Ground-state bootstrap of a soft mode with three components

On the whole of ℝ³, with ħ = 1, H = ½(p_x² + p_y² + p_z²) + V and
  V = 0.5(x² + y² + z²) + (x² + y² + z²)² + 0.5(x²y² + x²z² + y²z²) − 0.5xyz.
Bound the ground energy E₀ on both sides.

Bounds, including derived ones, are rounded outwards (lower ones down, upper ones up). Widths, growth factors and percentages come from the printed numbers, and keep two significant digits.

Expanded, V = x⁴ + 2.5x²y² + 2.5x²z² + y⁴ + 2.5y²z² + z⁴ − 0.5xyz + 0.5x² + 0.5y² + 0.5z². The ground state is invariant under (y, z) → (−y, −z), (x, z) → (−x, −z), (y, z) → (z, y) and (x, y) → (y, x). The partial derivatives of V are
  V_x = 4x³ + 5xy² + 5xz² − 0.5yz + x
  V_y = 5x²y + 4y³ + 5yz² − 0.5xz + y
  V_z = 5x²z + 5y²z + 4z³ − 0.5xy + z
Stationarity, ⟨[H, O]⟩ = 0, gives
  O = xp_x: ⟨p_x²⟩ = 4⟨x⁴⟩ + 5⟨x²y²⟩ + 5⟨x²z²⟩ − 0.5⟨xyz⟩ + ⟨x²⟩
So E₀ = ⟨ε⟩, with ε = 3x⁴ + 7.5x²y² + 7.5x²z² + 3y⁴ + 7.5y²z² + 3z⁴ − 1.25xyz + x² + y² + z².

Every state has ⟨O†O⟩ ≥ 0, and the ground state also has ⟨O†[H, O]⟩ ≥ 0, as O cannot lower its energy. For O = ∂_x + W, with a polynomial W, these are ⟨P⟩ ≥ 0 and ⟨N⟩ ≥ 0, where
  P = xV_x + W² − W_x, N = ½V_xx − 2WV_x + 0.5|∇W|², and likewise in the other variables.

From below:
  O = ∂_x + 2x − 0.1yz: P₁ = 4x⁴ + 5x²y² + 5x²z² + 0.01y²z² − 0.9xyz + 5x² − 2
  O = ∂_y + 2y − 0.1xz: P₂ = 5x²y² + 0.01x²z² + 4y⁴ + 5y²z² − 0.9xyz + 5y² − 2
  O = ∂_z + 2z − 0.1xy: P₃ = 0.01x²y² + 5x²z² + 5y²z² + 4z⁴ − 0.9xyz + 5z² − 2
  ε − 0.5P₁ − 0.5P₂ − 0.5P₃ = x⁴ + 2.495x²y² + 2.495x²z² + y⁴ + 2.495y²z² + z⁴ + 0.1xyz − 1.5x² − 1.5y² − 1.5z² + 3
This equals 2.42 + 0.5x²z² + 0.5x²y² + Σ vᵀGv, where the positive pivots of G's Gaussian elimination show that it is a sum of squares:
  v = (z², y², x², 1), G = [1, 0.9975, 0.9975, −0.75; 0.9975, 1, 0.9975, −0.75; 0.9975, 0.9975, 1, −0.753; −0.75, −0.75, −0.753, 0.58], pivots ≈ 1.0, 0.0050, 0.0037, 0.013
  v = (yz, x), G = [0.5, 0.05; 0.05, 0.006], pivots ≈ 0.50, 0.0010
Hence E₀ ≥ 2.42.

From above:
  O = ∂_x + 2.8x: N₄ = −22.4x⁴ − 28x²y² − 28x²z² + 2.8xyz + 0.4x² + 2.5y² + 2.5z² + 4.42
  O = ∂_y + 2.8y: N₅ = −28x²y² − 22.4y⁴ − 28y²z² + 2.8xyz + 2.5x² + 0.4y² + 2.5z² + 4.42
  O = ∂_z + 2.8z: N₆ = −28x²z² − 28y²z² − 22.4z⁴ + 2.8xyz + 2.5x² + 2.5y² + 0.4z² + 4.42
  −ε − 0.2N₄ − 0.2N₅ − 0.2N₆ = 1.48x⁴ + 3.7x²y² + 3.7x²z² + 1.48y⁴ + 3.7y²z² + 1.48z⁴ − 0.43xyz − 2.08x² − 2.08y² − 2.08z² − 2.652
This equals −3.42 + 0.8x²z² + Σ vᵀGv:
  v = (z², y², x², 1), G = [1.48, 1.45, 1.45, −1.05; 1.45, 1.48, 1.45, −1.04; 1.45, 1.45, 1.48, −1.05; −1.05, −1.04, −1.05, 0.768], pivots ≈ 1.5, 0.059, 0.045, 0.015
  v = (yz, x), G = [0.8, −0.115; −0.115, 0.02], pivots ≈ 0.80, 0.0035
  v = (xy, z), G = [0.8, −0.1; −0.1, 0.02], pivots ≈ 0.80, 0.0075
Hence E₀ ≤ 3.42.

Give weight 1 to x, y and z and weight 2 to each momentum. Both conditions, for all O up to a total weight, and stationarity, for products of two such O, form a semidefinite program in the moments. Its least and greatest ⟨H⟩ bound E₀, and its duals are checked exactly. The width between the bounds is relative to the zero-point energy, E₀ − min V ≈ 2.80.

constraints | free moments | lower | upper | width | seconds
⟨V⟩ with position moments only | 4 | −0.0001 | none | — | 0.02
weight 2, without ⟨O†[H, O]⟩ ≥ 0 | 4 | 2.43 | none | — | 0.03
weight 2 (13 operators) | 5 | 2.43 | 3.33 | 0.32 | 0.05
weight 3 (32 operators) | 12 | 2.8025 | 2.842 | 0.014 | 0.1
weight 4 (71 operators) | 21 | 2.8046218 | 2.80503 | 1.5×10⁻⁴ | 0.3
weight 5 (140 operators) | 38 | 2.80463096 | 2.80463119 | 8.2×10⁻⁸ | 0.9

Trial states give E₀ ≤ 2.817 (Hartree product) and E₀ ≤ 2.80463098 (24 oscillator states a variable). The bootstrap's upper bound passes the first at weight 4.

With constraints left out at weight 4, each bound's distance from the opposite end of the best interval, [2.80463096, 2.80463098], grows by the factor in brackets:

restriction | lower | upper
momenta appear in no product | 2.7956 (×980) | 3.30 (×1200)
no product of two momenta | 2.804562 (×7.5) | 2.80503 (×1.0)
no O above weight 2 mixes variables | 2.715 (×9800) | 2.97 (×410)
⟨O†O⟩ only without momenta | 2.26 (×59000) | 2.842 (×94)
⟨O†O⟩ only to weight 3 | 2.8030 (×180) | 2.8117 (×18)

The same constraints bound other means. The further columns are uncertified.

mean of | certified at weight 4 | a loose optimum at weight 2, without ⟨O†[H, O]⟩ ≥ 0 | Hartree product state
x² | [0.21495, 0.21514] | 0.25 | 0.21
x²y² | [0.04328, 0.04340] | 0 within 10⁻⁴ | 0.045
x⁴ | [0.13165, 0.13190] | 0.19 | 0.13
p_x² | [1.17484, 1.17508] | 1.00 | 1.18

The covariance of x² and y² is in [−0.00301, −0.00280], so they are anticorrelated. A Gaussian with variances 0.21, 0.21 and 0.21 gives E₀ ≤ 2.8284, above the best upper bound by 0.85% of the zero-point energy. The harmonic approximation min V + ½Σω, with min V ≈ 0 and ω ≈ 1, 1, 1, gives 1.5, which is provably too low.